Density-matrix conditions for a 12-site piece of the triangular lattice in the Hubbard model

The sites, with one orbital each, lie on a triangular grid:

   1
 2   3   4   5   6
   7       8       9
            10  11  12

The 16 nearest-neighbour bonds are 1–2–3–4–5–6, 10–11–12, 1–3, 2–7, 3–7, 4–8, 5–8, 6–9, 8–10, 9–11 and 9–12. The Hamiltonian is H = −t Σ hᵢⱼ + U Σ nᵢ↑nᵢ↓, where hᵢⱼ = Σσ (c†ᵢσ cⱼσ + h.c.) hops along a bond. Here t = −1 and U = 8, so energies are in units of |t|.

We bound E₀, the lowest energy of this finite lattice model with 12 electrons and any spin, by minimizing ⟨H⟩ under conditions that every two-electron density matrix obeys. The dual solutions are verified in interval arithmetic.

Bounds are rounded outwards (lower ones down, upper ones up). Gaps, gains and their percentages come from the printed numbers.

The one-electron levels are −2, −1.956, −1.477, −1.286, −1, −0.651, 0, 0.121, 1, 1.954, 2.461 and 2.833, so 12 free electrons close a shell below a gap of 0.651. The best determinant found, which breaks spin symmetry with |n↑ − n↓| up to 0.94, gives E₀ ≤ −3.216 and a Lanczos vector of spin 0 over 853,776 determinants gives E₀ ≤ −4.300, a correlation energy of 1.084.

Averaged over spin rotations and the four permutations of the sites that preserve H, the one- and two-electron density matrices have 2169 distinct entries, which fix ⟨H⟩ and are tied by ⟨Σnᵢ⟩ = 12 and ⟨c†c(Σnᵢ − 12)⟩ = 0. Condition D asks for ⟨A†A⟩ ≥ 0 for every combination A of products cc, which gives blocks of 78 singlet and 66 triplet pairs. Alone, it lets all 66 electron pairs take the ground state of two electrons with the one-body terms divided by 11. That energy is at least −0.3490 for a singlet and −0.3597 for a triplet, so E₀ ≥ 66×(−0.3597) = −23.7402. This puts 6.00 electrons in one orbital.

Q does the same for c†c†, and G for c†c less a constant, with 144 charge and 144 spin operators. T1 and T2 ask for ⟨A†A + AA†⟩ ≥ 0 with A made of ccc or of c†cc, in which three-electron terms cancel. Here their terms lie on at most two sites or on one of the 21 connected triples. Symmetry splits the blocks further.

conditions | largest block | seconds | E₀ ≥ | gap/correlation energy
DQ | 43 | 5.8 | −9.298 | 461%
DG | 74 | 9.6 | −5.544 | 115%
DQG | 74 | 10 | −5.340 | 96%
DQG + T1 | 88 | 13 | −4.949 | 60%
DQG + T2 terms within a bond | 74 | 11 | −5.224 | 85%
DQG + T2 terms on any two sites | 206 | 15 | −4.781 | 44%
DQG + T1 + T2 | 272 | 26 | −4.633 | 31%

The optima found violate the missing conditions by these lowest eigenvalues, for A with a unit vector of coefficients over distinct products of spin orbitals.

optimum | Q (singlet, triplet) | G (charge, spin) | T1 (spin ½, 3/2) | T2 (spin ½, 3/2)
D | −5.0, −2.0 | −30, −8.0 | −4.4, −1.8 | −16, −3.9
DQ | imposed | −0.98, −1.1 | −0.18, −0.10 | −1.1, −1.1
DG | −0.11, −0.026 | imposed | −0.14, −0.042 | −0.21, −0.10
DQG | imposed | imposed | −0.073, −0.056 | −0.10, −0.10
DQG + T1 | imposed | imposed | imposed | −0.052, −0.065

A most violated T2 operator at the DQG optimum has 11%, 72% and 17% of its weight on one, two and three sites. Of the 0.707 that T1 and T2 gain together, T1 alone brings 55% and T2 within bonds 16%. Taking one block out of DQG lowers its unrounded bound by 0.520 for G's spin block, 0.206 for D's singlets, 0.201 for Q's singlets, 0.199 for G's charge block and 0.001 for D's triplets, and by under 0.001 for Q's triplets. Some of the uncertified optimal moments compare with the symmetry-averaged trial state's as follows.

moment | DQ | DQG | all five | trial state
⟨n₁⟩ | 0.996 | 1.004 | 1.012 | 1.013
⟨n₂⟩ | 1.008 | 1.002 | 0.995 | 0.991
⟨n₃⟩ | 1.002 | 0.998 | 0.988 | 0.988
⟨n₄⟩ | 0.993 | 0.997 | 0.996 | 1.008
⟨n₅⟩ | 1.004 | 1.002 | 1.001 | 0.995
⟨n₁↑n₁↓⟩ | 0.024 | 0.035 | 0.040 | 0.039
⟨n₂↑n₂↓⟩ | 0.037 | 0.040 | 0.037 | 0.031
⟨n₃↑n₃↓⟩ | 0.036 | 0.048 | 0.045 | 0.040
⟨n₄↑n₄↓⟩ | 0.030 | 0.045 | 0.047 | 0.052
⟨n₅↑n₅↓⟩ | 0.035 | 0.048 | 0.049 | 0.038
⟨h₁₂⟩ | −0.856 | −0.606 | −0.615 | −0.606
⟨h₁₃⟩ | −0.571 | −0.526 | −0.510 | −0.538
⟨h₂₃⟩ | −0.477 | −0.320 | −0.141 | −0.066
⟨h₃₄⟩ | −0.962 | −0.691 | −0.675 | −0.518
⟨h₄₅⟩ | −0.625 | −0.542 | −0.496 | −0.546
⟨S₁·S₂⟩ | −0.922 | −0.333 | −0.428 | −0.456
⟨S₁·S₃⟩ | −0.425 | −0.233 | −0.303 | −0.378
⟨S₂·S₃⟩ | −0.290 | 0.011 | 0.120 | 0.180
⟨S₃·S₄⟩ | −0.970 | −0.343 | −0.366 | −0.271
natural occupation 5 | 1.570 | 1.353 | 1.286 | 1.123
natural occupation 6 | 1.302 | 1.157 | 1.119 | 1.058
natural occupation 7 | 0.792 | 0.937 | 0.999 | 1.000
natural occupation 8 | 0.418 | 0.747 | 0.773 | 0.870

As the electron number N varies, the first three rungs give these lower bounds.

N | best determinant | trial spin | E₀ ≤ | DQ | DG | DQG | last gap/correlation energy
8 | −8.248 | 0 | −9.180 | −11.906 | −10.255 | −10.078 | 96%
9 | −7.841 | 1/2 | −8.916 | −12.376 | −10.243 | −9.984 | 99%
10 | −6.305 | 1 | −7.682 | −12.276 | −9.640 | −9.355 | 121%
11 | −4.829 | 1/2 | −6.125 | −11.519 | −8.255 | −7.983 | 143%
12 | −3.216 | 0 | −4.300 | −9.298 | −5.544 | −5.340 | 96%
13 | 3.083 | 1/2 | 1.291 | −4.327 | −1.402 | −0.488 | 99%
14 | 9.650 | 0 | 7.279 | 2.253 | 3.532 | 5.706 | 66%